Raising a lower bound with many small moment matrices: one C–C σ bond and two C–H σ bonds of azetidine with its C4–H11 bond stretched to 2.40 Å

Azetidine (C₃H₇N, SMILES C1CNC1, with its heavy atoms numbered from the left), with its C4–H11 bond stretched from 1.09 to 2.40 Å. Bond lengths in Å: C1–C4 1.53; C4–H10 1.10. We keep 6 electrons in 6 localized RHF/6-31G orbitals, and freeze the other 26. Filled in the mean field: 1 = σ(C1–C4), 2 = σ(C4–H10), 3 = σ(C4–H11). Empty: 4 = σ*(C1–C4), 5 = σ*(C4–H10), 6 = σ*(C4–H11).

Let a_p and b_p remove an up and a down electron from orbital p, and E_pq = a_p†a_q + b_p†b_q. Then H = Σ h_pq E_pq + ½ Σ (pq|rs) (E_pq E_rs − δ_qr E_ps) is defined by these rounded integrals, with h_pq = h_qp and (pq|rs) = (qp|rs) = (rs|pq). Any others are set to zero. That can drop small repulsion integrals, apart from their mean field, which we add to h. With that and the rounding, this H is only a model of the active space. Energies are in millihartree.
h11 = −2786, h22 = −2813, h33 = −1886, h44 = −1879, h55 = −1891, h66 = −2007, h12 = −154, h13 = −31, h14 = 308, h15 = −43, h16 = 8, h23 = −23, h24 = 57, h25 = −282, h26 = −2, h34 = 24, h35 = −49, h36 = −437, h45 = 2, h46 = 15, h56 = −25
(11|11) = 682, (11|22) = 402, (11|33) = 290, (11|44) = 618, (11|55) = 401, (11|66) = 375, (22|22) = 698, (22|33) = 300, (22|44) = 403, (22|55) = 641, (22|66) = 382, (33|33) = 424, (33|44) = 283, (33|55) = 292, (33|66) = 412, (44|44) = 609, (44|55) = 400, (44|66) = 368, (55|55) = 639, (55|66) = 373, (66|66) = 463
(12|12) = 15, (13|13) = 13, (14|14) = 154, (15|15) = 18, (16|16) = 22, (23|23) = 18, (24|24) = 21, (25|25) = 158, (26|26) = 28, (34|34) = 12, (35|35) = 13, (36|36) = 157, (45|45) = 19, (46|46) = 21, (56|56) = 22
(11|12) = 17, (11|14) = −16, (11|16) = −10, (11|24) = −35, (11|25) = 90, (11|26) = −14, (11|34) = −30, (11|36) = 124, (11|56) = −31, (22|12) = 14, (22|14) = −99, (22|15) = 27, (22|16) = −16, (22|23) = −18, (22|25) = 17, (22|26) = −10, (22|34) = 10, (22|35) = 34, (22|36) = 130, (22|46) = 33, (33|13) = 15, (33|14) = −54, (33|16) = 17, (33|23) = 21, (33|25) = 49, (33|26) = 20, (33|36) = −35, (33|45) = 11, (33|46) = −10, (33|56) = 13, (44|12) = 10, (44|13) = −10, (44|24) = −27, (44|25) = 93, (44|34) = −26, (44|36) = 121, (44|46) = 10, (44|56) = −26, (55|14) = −101, (55|15) = 21, (55|16) = −11, (55|23) = −19, (55|25) = −10, (55|35) = 32, (55|36) = 125, (55|46) = 27, (66|13) = 13, (66|14) = −87, (66|16) = 11, (66|23) = 17, (66|25) = 87, (66|26) = 15, (66|36) = 36, (66|45) = 15
(12|14) = −13, (12|15) = 12, (12|24) = −14, (12|25) = 11, (12|45) = −12, (13|14) = −17, (13|16) = 16, (13|46) = −13, (14|25) = −42, (14|36) = −44, (15|24) = −11, (15|45) = −16, (16|26) = 12, (16|34) = −10, (16|46) = −19, (23|25) = 20, (23|26) = 21, (23|56) = 13, (24|26) = 10, (24|45) = 16, (25|35) = −14, (25|36) = 44, (25|45) = 11, (26|35) = 10, (26|56) = 20, (34|36) = −11, (34|46) = 12, (35|36) = 13, (35|56) = 12, (36|46) = 11, (36|56) = −13

E₀ is the lowest energy of this finite-basis H for 6 electrons with total spin 0. ⟨H⟩ is linear in the moments γ_pq = ⟨E_pq⟩ and Γ(pq|rs) = ⟨E_pq E_rs⟩ − δ_qr γ_ps, the spin-free one- and two-electron reduced density matrices (RDMs). As H is real, we can take the state to be real, with γ_pq = γ_qp and Γ(pq|rs) = Γ(rs|pq) = Γ(qp|sr). Minimizing ⟨H⟩ over all values of the moments that meet a chosen set of necessary conditions is a semidefinite program, and gives a lower bound (the variational 2-RDM method, or bootstrap).

Our operators are the excitations E_pq, the triplet excitations M_pq = √6 b_p†a_q, the singlet pairs S_pq = b_q a_p + b_p a_q, the triplet pairs T_pq = √6 a_q a_p, the hole pairs S† and T†, and c_p = √2 a_p and c†. The square roots only clear fractions. Averaging a state over all directions of its spin leaves γ and Γ unchanged, so we always do so, for trial states too. Then γ and Γ determine the averages of our operators' products. Normal ordering gives
⟨S_pq†S_rs⟩ = Γ(pr|qs) + Γ(ps|qr)
⟨T_pq†T_rs⟩ = Γ(pr|qs) − Γ(ps|qr)
For holes, add 2δ_pq w_rs + 2δ_rs w_pq − δ_ps w_rq − δ_rq w_ps to each Γ(pq|rs), where w = δ − γ.

The N-representability conditions that we impose are:
- Sum rules, two for the number of electrons and one for the total spin: Σ γ_pp = 6, Σ_r Γ(pq|rr) = 5γ_pq and Σ_r Γ(pr|rq) = −γ_pq.
- Box bounds: 0 ≤ γ_pp ≤ 2, 0 ≤ Γ(pp|qq) ≤ 4, and any other γ is within ±1 and Γ within ±2.
- ⟨A†A⟩ ≥ 0 for each single operator A above.
- The square O†O has ⟨O†O⟩ ≥ 0 for every real combination O of the operators in a chosen basis, so that their moment matrix ⟨A†B⟩ is positive semidefinite. It has a block for each type of operator, and the constant 1 counts as type E. Complete blocks give the P (S, T), Q (S†, T†) and G (E, M) conditions.

This H is small enough to diagonalize, so we do that first. To make a trial state, we take the main kets of the exact lowest state, and optimize and round their amplitudes. This trial state, which we don't normalize, gives an upper bound. In its kets, pq creates the singlet pair a_p†b_q† + a_q†b_p†, and pp creates a_p†b_p†.
ψ = 200|11 22 33⟩ − 72|11 22 66⟩ − 18|11 33 55⟩ − 18|22 33 44⟩ + 14|11 22 36⟩ − 9|11 22 56⟩ + 8|11 22 46⟩ + 6|11 55 66⟩ + 6|22 44 66⟩ − 4|13 22 46⟩ + 4|14 25 33⟩ + 3|11 23 56⟩ − 2|11 22 34⟩ + 2|11 22 35⟩ − 2|11 22 55⟩ − 2|11 23 55⟩ − 2|11 25 33⟩ − 2|11 25 36⟩ + 2|11 25 66⟩ − 2|11 33 44⟩ − 2|11 33 66⟩ + 2|12 33 66⟩ − 2|14 22 66⟩ + 2|15 24 33⟩ + 2|33 44 55⟩ − |11 33 46⟩ − |11 36 55⟩ − |12 33 44⟩ − |12 33 55⟩ + |14 22 36⟩ − |14 25 66⟩ − |22 33 55⟩ − |22 36 44⟩
Its energy is U ≈ −9385.890, and its correlation energy, counted from its first ket, is 96. The orbitals hold 1.98, 1.98, 1.75, 0.02, 0.02 and 0.24 electrons, each rounded separately. By the gap we mean U minus the lower bound, and by a gain or loss a rise or fall of the lower bound. We also solve with complete blocks beforehand, and use that bound and E₀ to judge our progress and decide when to stop.

We start with these operators in the basis:
Complete blocks: E, M
The bound is then −9407.16.

Small matrices are cheaper than large ones, so instead of enlarging that basis we now choose small sets of operators of one type, and require each set's own moment matrix to be positive semidefinite. Sets may overlap. A step can start a new set, extend one, or merge two, and its cost is the number of new entries below the diagonal. At each step we look for moves that would rule out the current minimizer, and shortlist them by cheap estimates that use ψ. We try each candidate by solving again, and keep the one that gains most for its cost. Those that we show or work through are picked afterwards: the best of each sort of move, and a random sample of the others. Choices are made before rounding, and ties or very near ties are broken arbitrarily. Gains, losses and computed bounds follow from the rounded gaps, so a very small gain or loss shows as zero. Moments, matrix entries, weights and other diagnostics are each rounded from unrounded values, so they can disagree in the last digits, or show as zero when small. Numbers are computed in floating point unless they are called proved. Proved bounds are rounded outwards, and the windows between them come from the printed numbers, as do percentages. By the minimizer we mean the optimal moments, taken near their analytic centre if they aren't unique.

Steps 1 and 2, showing only what we keep:
step | gap | choice | cost | gain
1 | 21.27 | start {T25, T26} | 1 | 0.26
2 | 21.01 | start {S22†, S36†, S66†} | 3 | 0.43

The dual solution is a certificate: it writes ⟨H⟩ as the bound plus nonnegative terms, such as weighted squares. A term's slack is its value in ψ, so the slacks add up to the gap and show where the bound, or ψ, falls short. In a tight certificate, an operator's square can therefore have a large weight only if the operator nearly annihilates ψ. A certificate's split into squares isn't unique, so squares that we quote in different places can come from different splits.

Step 3. The gap is 20.58. We try 18 candidates, and show 6.
Terms with most slack, taking at most one from each block: the square of M26 + M16 + 0.61 M24 + 0.53 M35 + … with weight 14 has 2.5; the square of E22 + 0.84 E55 + 0.72 E65 − 2.93 + … with weight 62 has 2.3.
candidate | a violated O | ⟨O†O⟩ | in ψ | cost | gain
add S11† to {S22†, S36†, S66†} | S36† + 0.9 S11† + 0.1 S66† | −0.086 | 0.039 | 3 | 0.42
add S44† to {S22†, S36†, S66†} | S22† + 0.1 S44† + 0.1 S66† | −0.016 | 0.092 | 3 | 0.41
add S55† to {S22†, S36†, S66†} | S22† + 0.1 S55† + 0.1 S66† | −0.029 | 0.030 | 3 | 1.16
start {S14†, S25†} | S14† − S25† | −0.0073 | 0.0074 | 1 | 0.07
start {S22†, S33†, S66†} | S22† + S33† + 0.4 S66† | −0.24 | 0.064 | 3 | 0.58
start {T34†, T35†, T36†} | T36† − 0.13 T34† + 0.1 T35† | −0.0067 | 0.0057 | 3 | 0.17
We add S55† to {S22†, S36†, S66†}.

Step 4. The gap is 19.42. We try 18 candidates, and show 5.
The off-diagonal moments that lower the minimizer's energy most, relative to ψ, are Γ(14|14) = −0.23 (−0.17 in ψ; coefficient 154 in ⟨H⟩, counting every term with this moment), Γ(25|25) = −0.22 (−0.17 in ψ; coefficient 158 in ⟨H⟩), Γ(24|24) = −0.19 (−0.02 in ψ; coefficient 21 in ⟨H⟩) and Γ(15|15) = −0.19 (−0.01 in ψ; coefficient 18 in ⟨H⟩).
The minimizer has Γ(35|35) = −0.13 (−0.02 in ψ; coefficient 13 in ⟨H⟩), Γ(56|56) = −0.015 (0.008 in ψ; coefficient 22 in ⟨H⟩), Γ(33|33) = 1.72, Γ(36|36) = −0.64, Γ(55|55) = 0.02 and Γ(66|66) = 0.24. For O = S55 + S66 + 0.4 S33,
⟨O†O⟩ = 2Γ(55|55) + 2Γ(66|66) + 0.32Γ(33|33) + 4Γ(56|56) + 1.6Γ(35|35) + 1.6Γ(36|36) = 0.04 + 0.48 + 0.55 − 0.06 − 0.21 − 1.02 = −0.22, against 0.043 in ψ.
candidate | a violated O | ⟨O†O⟩ | in ψ | cost | gain
add S11† to {S22†, S36†, S55†, S66†} | S36† + 0.8 S11† + 0.1 S66† | −0.080 | 0.034 | 4 | 1.74
add S44† to {S22†, S36†, S55†, S66†} | S22† + 0.1 S44† + 0.1 S55† | −0.028 | 0.034 | 4 | 1.62
start {S33, S55, S66} | S55 + S66 + 0.4 S33 | −0.22 | 0.043 | 3 | 0.37
start {S36, S44, S66} | S36 + 0.7 S44 + 0.2 S66 | −0.050 | 0.019 | 3 | 0.11
start {T14, T16} | T14 + 0.1 T16 | −0.0044 | 0.0039 | 1 | 0.11
We add S11† to {S22†, S36†, S55†, S66†}.

Step 5. The gap is 17.68. We try 18 candidates, and show 7.
candidate | a violated O | ⟨O†O⟩ | in ψ | cost | gain
add S33† to {S11†, S22†, S36†, S55†, S66†} | S11† + S33† + 0.4 S66† | −0.17 | 0.064 | 5 | 1.14
add S44† to {S11†, S22†, S36†, S55†, S66†} | S22† + 0.9 S11† + 0.2 S44† + 0.2 S55† | −0.088 | 0.10 | 5 | 2.58
add T35 to {T25, T26} | T25 − 0.4 T35 − 0.2 T26 | −0.0044 | 0.0071 | 2 | 0.23
start {S33, S44, S66} | S66 + 0.9 S44 + 0.4 S33 | −0.16 | 0.034 | 3 | 0.34
start {S33, S55, S66} | S55 + S66 + 0.4 S33 | −0.22 | 0.043 | 3 | 0.43
start {S14†, S25†} | S14† − S25† | −0.0085 | 0.0074 | 1 | 0.13
start {T34†, T35†, T36†} | T36† − 0.13 T34† + 0.1 T35† | −0.0068 | 0.0057 | 3 | 0.15
We add S44† to {S11†, S22†, S36†, S55†, S66†}.

Step 6. The gap is 15.10. We try 18 candidates, and show 5.
The minimizer has Γ(11|44) = 0.004 (0.009 in ψ) and Γ(14|41) = 0.0004 (−0.0026 in ψ; coefficient 154 in ⟨H⟩). For A = T14 and B = T16,
⟨A†A⟩ = Γ(11|44) − Γ(14|41) = 0.004
⟨A†B⟩ = Γ(11|46) − Γ(14|61) = −0.092, ⟨B†B⟩ = Γ(11|66) − Γ(16|61) = 0.74
So O = A + 0.1B has ⟨O†O⟩ = −0.0070, against 0.0039 in ψ.
candidate | a violated O | ⟨O†O⟩ | in ψ | cost | gain
add S33† to {S11†, S22†, S36†, S44†, S55†, S66†} | S22† + S33† + 0.4 S66† + 0.2 S55† | −0.24 | 0.071 | 6 | 1.25
add T35 to {T25, T26} | T25 − 0.4 T35 − 0.2 T26 | −0.0042 | 0.0071 | 2 | 0.22
start {S33, S55, S66} | S55 + S66 + 0.4 S33 | −0.22 | 0.043 | 3 | 0.43
start {S22†, S33†, S66†} | S33† + 0.9 S22† + 0.4 S66† | −0.10 | 0.058 | 3 | 0.16
start {T14, T16} | T14 + 0.1 T16 | −0.0070 | 0.0039 | 1 | 0.26
We start {T14, T16}.

Step 7. The gap is 14.84. We try 18 candidates, and show 7.
candidate | a violated O | ⟨O†O⟩ | in ψ | cost | gain
merge {T25, T26} and {T14, T16} | T14 − T25 + 0.1 T16 + 0.1 T26 | −0.016 | 0.0058 | 4 | 0.16
add S12† to {S11†, S22†, S36†, S44†, S55†, S66†} | S12† + 0.7 S22† + 0.1 S55† + 0.1 S66† | −0.016 | 0.033 | 6 | 0.78
add S33† to {S11†, S22†, S36†, S44†, S55†, S66†} | S22† + 0.9 S33† + 0.4 S66† + 0.2 S55† | −0.20 | 0.079 | 6 | 1.19
add T35 to {T25, T26} | T25 − 0.4 T35 − 0.2 T26 | −0.0039 | 0.0071 | 2 | 0.19
start {S33, S44, S66} | S66 + 0.9 S44 + 0.4 S33 | −0.18 | 0.034 | 3 | 0.38
start {S33, S55, S66} | S55 + S66 + 0.4 S33 | −0.25 | 0.043 | 3 | 0.51
start {S22†, S33†, S66†} | S33† + 0.9 S22† + 0.4 S66† | −0.091 | 0.058 | 3 | 0.12
We add S33† to {S11†, S22†, S36†, S44†, S55†, S66†}.

Step 8. The gap is 13.65. We try 18 candidates, and show 8.
Terms with most slack: the square of E22 + 0.92 E55 + 0.74 E65 − 3.37 + … with weight 45 has 2.0; the square of M16 + 0.95 M26 + 0.95 M24 − 0.62 M34 + … with weight 8.2 has 1.1.
Off the diagonal, the energy is lowered most by Γ(25|25) = −0.208 (−0.175 in ψ; coefficient 158 in ⟨H⟩), Γ(14|14) = −0.206 (−0.175 in ψ; coefficient 154 in ⟨H⟩) and Γ(14|22) = 0.037 (0.017 in ψ; coefficient −198 in ⟨H⟩).
candidate | a violated O | ⟨O†O⟩ | in ψ | cost | gain
merge {T25, T26} and {T14, T16} | T14 − T25 + 0.2 T26 + 0.1 T16 | −0.016 | 0.010 | 4 | 0.21
add S12† to {S11†, S22†, S33†, S36†, S44†, S55†, S66†} | S12† + 0.8 S33† + 0.4 S66† | −0.16 | 0.056 | 7 | 0.99
add T25 to {T14, T16} | T14 − 0.4 T25 + 0.1 T16 | −0.0036 | 0.0055 | 2 | 0.10
start {S33, S44, S66} | S66 + 0.9 S44 + 0.4 S33 | −0.16 | 0.034 | 3 | 0.37
start {S36, S44, S45} | S36 + 0.7 S44 − 0.6 S45 | −0.042 | 0.037 | 3 | 0.06
start {S36, S44, S56} | S36 + 0.8 S44 + 0.4 S56 | −0.035 | 0.035 | 3 | 0.06
start {S36, S55, S66} | S36 + 0.7 S55 + 0.3 S66 | −0.049 | 0.027 | 3 | 0.18
start {S12†, S33†, S66†} | S12† + 0.8 S33† + 0.4 S66† | −0.16 | 0.056 | 3 | 0.65
We start {S12†, S33†, S66†}.

Step 9. The gap is 13.00. We try 18 candidates, and show 6.
candidate | a violated O | ⟨O†O⟩ | in ψ | cost | gain
merge {S11†, S22†, S33†, S36†, S44†, S55†, S66†} and {S12†, S33†, S66†} | S12† + 0.9 S36† + 0.1 S66† | −0.019 | 0.013 | 5 | 0.34
add S46† to {S11†, S22†, S33†, S36†, S44†, S55†, S66†} | S33† − 0.8 S22† + 0.35 S66† − 0.16 S46† | −0.024 | 0.041 | 7 | 0.36
add T35 to {T25, T26} | T25 − 0.2 T35 − 0.17 T26 | −0.0024 | 0.0033 | 2 | 0.13
add T25 to {T14, T16} | T14 − 0.4 T25 + 0.1 T16 | −0.0033 | 0.0055 | 2 | 0.08
start {S33, S55, S66} | S66 + 0.9 S55 + 0.4 S33 | −0.20 | 0.036 | 3 | 0.35
start {S36, S44, S56} | S36 + 0.8 S44 + 0.4 S56 | −0.025 | 0.035 | 3 | 0.03
We start {S33, S55, S66}.

Step 10. The gap is 12.65. We try 18 candidates, and show 9.
candidate | a violated O | ⟨O†O⟩ | in ψ | cost | gain
merge {S11†, S22†, S33†, S36†, S44†, S55†, S66†} and {S12†, S33†, S66†} | S12† + 0.9 S36† + 0.1 S66† | −0.020 | 0.013 | 5 | 0.39
merge {T25, T26} and {T14, T16} | T14 − T25 + 0.1 T16 + 0.1 T26 | −0.017 | 0.0058 | 4 | 0.18
add S36 to {S33, S55, S66} | S36 + 0.9 S55 | −0.082 | 0.043 | 3 | 0.49
add S44 to {S33, S55, S66} | S66 + 0.9 S44 + 0.4 S33 | −0.13 | 0.034 | 3 | 0.31
add S12† to {S11†, S22†, S33†, S36†, S44†, S55†, S66†} | S12† + 0.9 S36† + 0.1 S66† | −0.020 | 0.013 | 7 | 0.39
add S46† to {S11†, S22†, S33†, S36†, S44†, S55†, S66†} | S22† − 0.1 S33† + 0.1 S46† + 0.1 S55† | −0.011 | 0.016 | 7 | 0.31
add T25 to {T14, T16} | T14 − 0.5 T25 + 0.1 T16 | −0.0047 | 0.0066 | 2 | 0.11
start {S11, S36, S44} | S44 + 0.8 S36 + 0.1 S11 | −0.054 | 0.015 | 3 | 0.17
start {S36, S55} | S36 + 0.9 S55 | −0.082 | 0.043 | 1 | 0.22
We start {S36, S55}.

Step 11. The gap is 12.43. We try 18 candidates, and show 7.
Slack in each block or other part of the certificate, leaving out any that rounds to zero: E 7.3, M 3.1, S 0.3, S† 1.1, T 0.6.
candidate | a violated O | ⟨O†O⟩ | in ψ | cost | gain
merge {S33, S55, S66} and {S36, S55} | S36 + 0.6 S55 + 0.2 S66 | −0.022 | 0.016 | 2 | 0.27
merge {T25, T26} and {T14, T16} | T14 − T25 + 0.1 T16 + 0.1 T26 | −0.016 | 0.0058 | 4 | 0.18
add S44 to {S33, S55, S66} | S66 + 0.9 S44 + 0.4 S33 | −0.13 | 0.034 | 3 | 0.31
add S22 to {S36, S55} | S55 + 0.7 S36 + 0.1 S22 | −0.030 | 0.0092 | 2 | 0.21
add S12† to {S11†, S22†, S33†, S36†, S44†, S55†, S66†} | S12† + 0.8 S22† + 0.7 S36† + 0.1 S55† + 0.1 S66† | −0.015 | 0.016 | 7 | 0.40
add T25 to {T14, T16} | T14 − 0.5 T25 + 0.1 T16 | −0.0045 | 0.0066 | 2 | 0.11
start {S33, S44, S66} | S66 + 0.9 S44 + 0.4 S33 | −0.13 | 0.034 | 3 | 0.21
We merge {S33, S55, S66} and {S36, S55}.

Step 12. The gap is 12.16. We try 20 candidates, and show 6.
candidate | a violated O | ⟨O†O⟩ | in ψ | cost | gain
merge {S11†, S22†, S33†, S36†, S44†, S55†, S66†} and {S12†, S33†, S66†} | S12† + S22† + 0.6 S33† + 0.3 S66† + 0.1 S55† + 0.06 S44† | −0.023 | 0.038 | 5 | 0.41
add S44 to {S33, S36, S55, S66} | S66 + 0.9 S44 + 0.4 S33 | −0.13 | 0.034 | 4 | 0.70
start {S11, S33, S44} | S44 + 0.1 S11 + 0.06 S33 | −0.010 | 0.014 | 3 | 0.10
start {S33, S44, S66} | S66 + 0.9 S44 + 0.4 S33 | −0.13 | 0.034 | 3 | 0.22
start {S36, S44} | S36 + 0.8 S44 | −0.018 | 0.041 | 1 | 0.01
start {T34†, T35†, T36†} | T36† + 0.14 T35† − 0.1 T34† | −0.0036 | 0.0052 | 3 | 0.10
We add S44 to {S33, S36, S55, S66}.

Step 13. The gap is 11.46. We try 19 candidates, and show 6.
The minimizer has γ55 = 0.031 (0.023 in ψ) and γ44 = 0.028 (0.022 in ψ). For A = T14†, B = T25† and C = T36†,
⟨A†A⟩ = 6 − 3γ11 − 3γ44 + Γ(11|44) − Γ(14|41) = 0.006
⟨A†B⟩ = Γ(12|45) − Γ(15|42) = 0.010, ⟨B†B⟩ = 6 − 3γ22 − 3γ55 + Γ(22|55) − Γ(25|52) = 0.009
⟨A†C⟩ = Γ(13|46) − Γ(16|43) = 0.011, ⟨B†C⟩ = Γ(23|56) − Γ(26|53) = −0.009, ⟨C†C⟩ = 6 − 3γ33 − 3γ66 + Γ(33|66) − Γ(36|63) = 0.022
So O = A − 0.9B − 0.6C has ⟨O†O⟩ = −0.020, against 0.012 in ψ.
candidate | a violated O | ⟨O†O⟩ | in ψ | cost | gain
merge {S11†, S22†, S33†, S36†, S44†, S55†, S66†} and {S12†, S33†, S66†} | S12† + 0.8 S22† + 0.4 S33† + 0.2 S66† + 0.1 S55† | −0.012 | 0.014 | 5 | 0.44
merge {T25, T26} and {T14, T16} | T14 − T25 + 0.1 T16 + 0.1 T26 | −0.019 | 0.0058 | 4 | 0.29
add S12† to {S11†, S22†, S33†, S36†, S44†, S55†, S66†} | S12† + 0.8 S22† + 0.4 S33† + 0.2 S66† + 0.1 S55† | −0.012 | 0.014 | 7 | 0.44
add S46† to {S11†, S22†, S33†, S36†, S44†, S55†, S66†} | S22† − 0.1 S33† + 0.1 S46† + 0.1 S55† | −0.0085 | 0.016 | 7 | 0.24
add T14 to {T25, T26} | T25 − 0.6 T14 − 0.1 T26 | −0.0073 | 0.0069 | 2 | 0.24
start {T14†, T25†, T36†} | T14† − 0.9 T25† − 0.6 T36† | −0.020 | 0.012 | 3 | 0.11
We add T14 to {T25, T26}.

Step 14. The gap is 11.22. We try 18 candidates, and show 7.
candidate | a violated O | ⟨O†O⟩ | in ψ | cost | gain
merge {S11†, S22†, S33†, S36†, S44†, S55†, S66†} and {S12†, S33†, S66†} | S12† + 0.9 S22† + 0.4 S33† + 0.2 S66† + 0.1 S55† | −0.017 | 0.012 | 5 | 0.46
add S11 to {S33, S36, S44, S55, S66} | S44 + 0.7 S66 + 0.3 S33 + 0.1 S11 | −0.022 | 0.011 | 5 | 0.39
add S22 to {S33, S36, S44, S55, S66} | S55 + 0.7 S66 + 0.5 S44 + 0.3 S33 + 0.1 S22 | −0.040 | 0.017 | 5 | 0.38
add S46† to {S11†, S22†, S33†, S36†, S44†, S55†, S66†} | S22† − 0.1 S33† + 0.1 S46† + 0.1 S55† | −0.011 | 0.016 | 7 | 0.26
add S56† to {S12†, S33†, S66†} | S12† + 0.8 S33† + 0.32 S66† + 0.1 S56† | −0.0095 | 0.013 | 3 | 0.06
start {S22, S44, S55} | S55 + 0.4 S44 + 0.1 S22 | −0.0055 | 0.0083 | 3 | 0.02
start {S33, S45, S66} | S45 + 0.9 S66 + 0.3 S33 | −0.037 | 0.0039 | 3 | 0.04
We merge {S11†, S22†, S33†, S36†, S44†, S55†, S66†} and {S12†, S33†, S66†}.

Step 15. The gap is 10.76. We try 18 candidates, and show 5.
candidate | a violated O | ⟨O†O⟩ | in ψ | cost | gain
merge {T14, T16} and {T14, T25, T26} | T14 − 0.9 T25 + 0.12 T16 + 0.1 T26 | −0.0029 | 0.0052 | 2 | 0.05
add S11 to {S33, S36, S44, S55, S66} | S44 + 0.7 S66 + 0.5 S55 + 0.3 S33 + 0.1 S11 | −0.042 | 0.022 | 5 | 0.38
add T36 to {T14, T16} | T14 − 0.7 T36 + 0.1 T16 | −0.012 | 0.0069 | 2 | 0.12
add T16 to {T14, T25, T26} | T14 − 0.9 T25 + 0.12 T16 + 0.1 T26 | −0.0029 | 0.0052 | 3 | 0.05
start {S22†, S46†, S55†} | S22† + 0.1 S46† + 0.1 S55† | −0.0074 | 0.016 | 3 | 0.05
We add S11 to {S33, S36, S44, S55, S66}.

Steps 16 to 19, showing only what we keep:
step | gap | choice | cost | gain
16 | 10.38 | add S22 to {S11, S33, S36, S44, S55, S66} | 6 | 0.58
17 | 9.80 | start {S14†, S25†} | 1 | 0.09
18 | 9.71 | add T36 to {T14, T16} | 2 | 0.11
19 | 9.60 | add S46† to {S11†, S12†, S22†, S33†, S36†, S44†, S55†, S66†} | 8 | 0.37

We stop here to keep the program small. We end with 5 sets and 64 entries, for which the bound is −9395.12 and the gap is 9.23:
set | loss if removed
S11, S22, S33, S36, S44, S55, S66 | 2.88
S14†, S25† | 0.14
S11†, S12†, S22†, S33†, S36†, S44†, S46†, S55†, S66† | 4.28
T14, T25, T26 | 0.96
T14, T16, T36 | 0.28
Merging all the sets of each type would take 86 entries and leave a gap of 8.92.

Completing every block, which gives all of P, Q and G, would leave a gap of 7.31. Adding the T1 and T2 conditions as well, ⟨O†O + OO†⟩ ≥ 0 for every cubic O, would leave 1.496.

The sum-of-squares certificate for the conditions that we chose, rounded to rational numbers and verified in exact arithmetic, proves E₀ ≥ −9395.13. These are some of its main squares:
weight | operator | slack
388 | E25 − 0.16 E55 − 0.15 E14 + 0.37 + … | 0.7
366 | E14 − 0.14 E55 − 0.11 E22 + 0.3 + … | 0.5
298 | E55 + 0.99 E22 + 0.55 E33 − 3.09 + … | 0.5
183 | E33 + 0.9 E66 − 0.56 E36 − 2 + … | 0.6
54 | E36 + 0.4 E23 + 0.38 E63 + 0.34 E26 + … | 0.5
26 | M36 + 0.52 M33 − 0.33 M63 + 0.33 M44 + … | 0.2
Since E25 puts an electron into the nearly full σ(C4–H10), it nearly annihilates ψ, and its square averages to only 0.020 there.
The sum E22 + E55 counts the electrons in σ(C4–H10) and σ*(C4–H10) together, and that number fluctuates much less than its parts: its variance is 0.0053 in ψ, against 0.039 for E55 alone.
The sum E22 + E55 counts the electrons in σ(C4–H10) and σ*(C4–H10) together, and that number fluctuates much less than its parts: its variance is 0.0053 in ψ, against 0.035 for E22 alone.

With the trial state, we have proved −9395.13 ≤ E₀ ≤ −9385.88, a window of 9.25, or 10% of ψ's correlation energy. Our earlier diagonalization gave E₀ ≈ −9387.29, so the lower bound is off by 7.84 and the upper by 1.41.